Four particles with anharmonic springs in two dimensions: the lowest level of each permutation symmetry

Four particles of equal mass move in the two-dimensional continuum at zero total momentum, with H = Σpᵢ²/2m + Σv(rᵢⱼ) over 6 pairs and v(r) = r² + r⁴. Units are ħ = m = 1. Functions of their positions are sorted by Young diagrams, from the symmetric [4] to the antisymmetric [1,1,1,1]. Bound the bottom E of the spectrum for each diagram. Which orderings follow?

Bounds and ranges are rounded outwards (lower ends down, upper ends up). Gaps come from the printed numbers.

Pairs. At zero total momentum H is the sum over pairs of ap² + v with a = 2/4 (Hall–Post), so an even pair is above that operator's lowest even level, and an odd pair above its lowest odd one. These are at least 1.951 and 4.235. On average, even pairs outnumber odd ones by the diagram's content, Σ(column − row).
Stars. H is also half the sum, over each choice of a central particle, of the others moving independently around it in ap² + v with a = 1/3 (Lévy-Leblond). They must fill its levels as if each column of the diagram were one kind of fermion. Let Fₙ be the sum of the lowest n states; labels such as 1p count the levels within a partial wave. A column of length n then contributes [(4 − n)Fₙ + nFₙ₋₁]/2. The lowest states are at or above 1.536 (1s) and 3.318 (1p ×2).
diagram | content | even, odd pairs | pairs: E ≥
[4] | 6 | 6, 0 | 11.70
[3,1] | 2 | 4, 2 | 16.27
[2,2] | 0 | 3, 3 | 18.55
[2,1,1] | −2 | 2, 4 | 20.84
[1,1,1,1] | −6 | 0, 6 | 25.41
Stars beat pairs for none of these; for [1,1,1,1] they give 2 F₃ ≥ 16.34.

Upper bounds come from one determinant for each column, a product that has exactly that symmetry because the columns fill nested sets of oscillator orbitals, the lowest being exp(−r²/2s), filled in the order x, y, xx, xy, …. With Q quanta, their internal kinetic energy is (Q + 3)/2s, and their potential energy is a sum of Talmi integrals Iₖ, the means of v in the densities r²ᵏ exp(−r²/2s). As v is convex in r², any tangent α + λr² lies below it, and that solvable problem bounds E from the same side (envelope theory). The gap to the best lower bound is relative to the trial state's kinetic energy.
diagram | Q | ⟨V⟩ | s | E ≤ | envelope: E ≥ | gap
[4] | 0 | 6I₀ | 0.215 | 11.78 | 10.49 | 1.1%
[3,1] | 1 | 4I₀ + 2I₁ | 0.203 | 16.40 | 14.62 | 1.3%
[2,2] | 2 | (11/4)I₀ + (5/2)I₁ + (3/4)I₂ | 0.195 | 21.21 | 18.98 | 17%
[2,1,1] | 2 | 2I₀ + 4I₁ | 0.197 | 20.98 | 18.98 | 1.1%
[1,1,1,1] | 4 | (25/4)I₁ − (5/2)I₂ + (9/4)I₃ | 0.183 | 31.29 | 28.30 | 16%

What follows. The bounds order 9 of the 10 pairs of diagrams, through chains of these steps: [4] is below [3,1]; [3,1] is below [2,2] and [2,1,1]; [2,2] and [2,1,1] are below [1,1,1,1]. The step from [4] to [3,1] costs between 4.49 and 4.70.